Casimir inequalities for the spin-(2, ½, ½) Heisenberg isosceles triangular tube

Each cell n ∈ ℤ has spins aₙ, bₙ and cₙ of lengths 2, ½ and ½ (ħ = 1), and

H = Σₙ [2 (aₙ·aₙ₊₁ + bₙ·bₙ₊₁ + cₙ·cₙ₊₁) + aₙ·bₙ + bₙ·cₙ + 3 aₙ·cₙ].

Bound the ground-state energy per cell, e, in exact rationals by adding angular momenta.

Bounds and percentage ranges are rounded outwards (lower ends down, upper ends up), but a fraction's decimal after ≈ is rounded to the nearest. The gap and percentages come from the printed bounds.

Averaged over n, let x = ⟨aₙ·aₙ₊₁⟩, y = ⟨bₙ·bₙ₊₁⟩, z = ⟨cₙ·cₙ₊₁⟩, u = ⟨aₙ·bₙ⟩, v = ⟨bₙ·cₙ⟩ and w = ⟨aₙ·cₙ⟩, so that e = 2x + 2y + 2z + u + v + 3w. A block here is two groups of spins, with one coupling inside each and one between them. The pairs in a group of total length A add up to [A(A + 1) − Σs(s + 1)]/2, and groups of lengths A ≥ B have a scalar product in [−B(A + 1), AB]. A block's lowest level, averaged over its images under the lattice's symmetries, is a linear inequality on the means, and a linear program combines these.

Single bonds give x ≥ −6, y ≥ −3/4, z ≥ −3/4, u ≥ −3/2, v ≥ −3/4 and w ≥ −3/2, so e ≥ −12 − 3/2 − 3/2 − 3/2 − 3/4 − 9/2 = −87/4 = −21.75.

Blocks of three spins:
- a₂·(a₁ + a₃) ≥ −2×(4 + 1), so x ≥ −5 (the last optimum had −6).
- b₂·(b₁ + b₃) ≥ −½×(1 + 1), so y ≥ −1/2 (was −3/4).
- b₂·(b₁ + a₂) ≥ −½×(5/2 + 1), so y + u ≥ −7/4 (was −9/4).
- c₂·(c₁ + a₂) ≥ −½×(5/2 + 1), so z + w ≥ −7/4 (was −9/4).
- With a₁ + b₁ of length 3/2 or 5/2, 5 c₁·(a₁ + b₁) + a₁·b₁ is at least −25/4 − 3/2 = −31/4 or −35/4 + 1 = −31/4, so u + 5v + 5w ≥ −31/4 (was −51/4).
Then e = 2x + (6/5)y + (4/5)(y + u) + 2(z + w) + (1/5)(u + 5v + 5w) ≥ −10 − 3/5 − 7/5 − 7/2 − 31/20 = −341/20 = −17.05. An optimal point is x = −5, y = −1/2, z = −3/10, u = −5/4, v = 3/20, w = −29/20.

Blocks of four spins:
- a₂·(a₁ + c₂ + a₃) ≥ −2×(9/2 + 1), so 2x + w ≥ −11 (was −229/20).
- b₂·(b₁ + a₂ + b₃) ≥ −½×(3 + 1), so 2y + u ≥ −2 (was −9/4).
- c₂·(c₁ + a₂ + c₃) ≥ −½×(3 + 1), so 2z + w ≥ −2 (was −41/20).
Then e = (2x + w) + (2/5)y + (4/5)(2y + u) + (2z + w) + (1/5)(u + 5v + 5w) ≥ −11 − 1/5 − 8/5 − 2 − 31/20 = −327/20 = −16.35. An optimal point is x = −24/5, y = −1/2, z = −3/10, u = −1, v = 1/20, w = −7/5. Such blocks of five or six gain nothing in x, y, z, u, v and w alone.

Bring in the uncoupled p = ⟨aₙ·cₙ₊₁ + cₙ·aₙ₊₁⟩/2, which must cancel in the end:
- With a₂ + c₂ of length 3/2 or 5/2, 5 (a₂ + c₂)·(a₁ + b₂ + a₃) + 11 a₂·c₂ is at least −165/4 − 33/2 = −231/4 or −275/4 + 11 = −231/4, so 10x + 5u + 5v + 11w + 10p ≥ −231/4.
- With b₁ + c₁ of length 0 or 1, a₁·(b₁ + c₁) + 3 b₁·c₁ is at least 0 − 9/4 = −9/4 or −3 + 3/4 = −9/4, so u + 3v + w ≥ −9/4.
- c₁·a₂ ≤ ½×2, so p ≤ 1.
Then e = (2/13)(10x + 5u + 5v + 11w + 10p) + (3/13)(2x + w) + (22/13)y + (2/13)(2y + u) + (2z + w) + (1/13)(u + 3v + w) − (20/13)p ≥ −231/26 − 33/13 − 11/13 − 4/13 − 2 − 9/52 − 20/13 = −847/52 ≈ −16.2885. An optimal point is x = −63/13, y = −1/2, z = −9/26, u = −1, v = 1/52, w = −17/13, p = 1.

Bring in the uncoupled q = ⟨aₙ·bₙ₊₁ + bₙ·aₙ₊₁⟩/2 and r = ⟨aₙ·aₙ₊₂⟩, which must cancel in the end:
- With a₁ + b₂ + c₂ + a₃ of length 0, 1, 2, 3, 4 or 5, 5 a₂·(a₁ + b₂ + c₂ + a₃) + 2 (a₁·b₂ + a₁·c₂ + a₁·a₃ + b₂·c₂ + b₂·a₃ + c₂·a₃) is at least −27/2, −53/2, −75/2, −83/2, −87/2 or −87/2, so 10x + 5u + 2v + 5w + 4p + 4q + 2r ≥ −87/2.
- With b₁ + c₁ of length 0 or 1, −a₂·(b₁ + c₁) + 2 b₁·c₁ is at least 0 − 3/2 = −3/2 or −2 + 1/2 = −3/2, so 2v − p − q ≥ −3/2.
- a₁·a₃ ≤ 2×2, so r ≤ 4.
Then e = (1/10)(10x + 5u + 2v + 5w + 4p + 4q + 2r) + (1/2)(2x + w) + y + (1/2)(2y + u) + 2(z + w) + (2/5)(2v − p − q) − (1/5)r ≥ −87/20 − 11/2 − 1/2 − 1 − 7/2 − 3/5 − 4/5 = −65/4 = −16.25. An optimal point is x = −19/4, y = −1/2, z = −1/4, u = −1, v = 1/4, w = −3/2, p = 1, q = 1, r = 4.

All two-group blocks of up to six among seven consecutive spins (ordered a₁, b₁, c₁, a₂, …), with 15 unknowns, stay at −65/4. The uncoupled p, q and r were picked with hindsight, by trying subsets of the means in this program's certificate.

From above, take products of blocks in which two groups at full length are coupled to their least total spin. The projection theorem gives the moments, and a bond between blocks has their product. Periods of 1, 2 and 3 cells were searched.
- Single spins, repeated every two cells: point a₁, b₂, c₂ up and b₁, c₁, a₂ down. Then x = −4, y = −1/4, z = −1/4, u = −1, v = 1/4 and w = −1, so e ≤ −51/4 = −12.75.
- Pairs: nothing lower was found.
- Up to four spins, repeated every two cells: couple b₁ + c₁ + a₂ (spin 3) with c₂ to total spin 5/2, pointing down, so that, for example, ⟨b₁·c₂⟩ = −1/3, ⟨a₂·c₂⟩ = −4/3, ⟨bᶻ₁⟩ = −10/21, ⟨aᶻ₂⟩ = −40/21 and ⟨cᶻ₂⟩ = 5/14; point a₁, b₂ up. Then x = −80/21, y = −5/21, z = (−1/3 − 25/147)/2 = −37/147, u = −20/21, v = (1/4 + 5/28)/2 = 3/14 and w = (−20/21 − 4/3)/2 = −8/7, so e ≤ −1251/98 ≈ −12.7653.

Numerically, weighted clusters of 9 spins certify e ≥ −15.679 (0.4 s for the best cluster tried), and a matrix-product state of bond dimension 32 certifies e ≤ −15.072 (2 s). The gap between the rational bounds −65/4 and −1251/98 is 3.48, about 23% of |e| ≈ 15.072. By the numerical bounds, the rational lower bound's own error is 16 to 34% of that gap.

The matrix-product state has x = −4.4888, y = −0.3886, z = −0.2827, u = −0.9717, v = 0.2017, w = −1.3275, p = 0.9275, q = 0.8316 and r = 3.3766 (uncertified). Its excess over −65/4, which includes its own error, is the sum of each inequality's slack times its multiplier:

inequality | slack | multiplier | product
10x + 5u + 2v + 5w + 4p + 4q + 2r ≥ −87/2 | 1.3090 | 1/10 | 0.1309
2x + w ≥ −11 | 0.6949 | 1/2 | 0.3475
y ≥ −1/2 | 0.1114 | 1 | 0.1114
2y + u ≥ −2 | 0.2511 | 1/2 | 0.1256
z + w ≥ −7/4 | 0.1398 | 2 | 0.2796
2v − p − q ≥ −3/2 | 0.1443 | 2/5 | 0.0577
r ≤ 4 | 0.6234 | 1/5 | 0.1247

These products, from the rounded means, add up to 1.1774.

With coupling J on the w bonds, e = 2x + 2y + 2z + u + v + Jw. Keep to coupled pairs. Other blocks then matter too:
- c₂·(c₁ + c₃) ≥ −½×(1 + 1), so z ≥ −1/2.
- c₂·(c₁ + b₂ + c₃) ≥ −½×(3/2 + 1), so 2z + v ≥ −5/4.

J | optimal x, y, z, u, v, w | e ≥
0 to 1/3 | −5, −1/2, −1/2, −1, −1/4, −1/2 | −53/4 − (1/2)J
1/3 to 7/3 | −5, −1/2, −1/2, −1, −1/12, −1 | −157/12 − J
7/3 to 3 | −24/5, −1/2, −3/10, −1, 1/20, −7/5 | −243/20 − (7/5)J
3 to 8 | −19/4, −1/2, −1/4, −1, 3/20, −3/2 | −237/20 − (3/2)J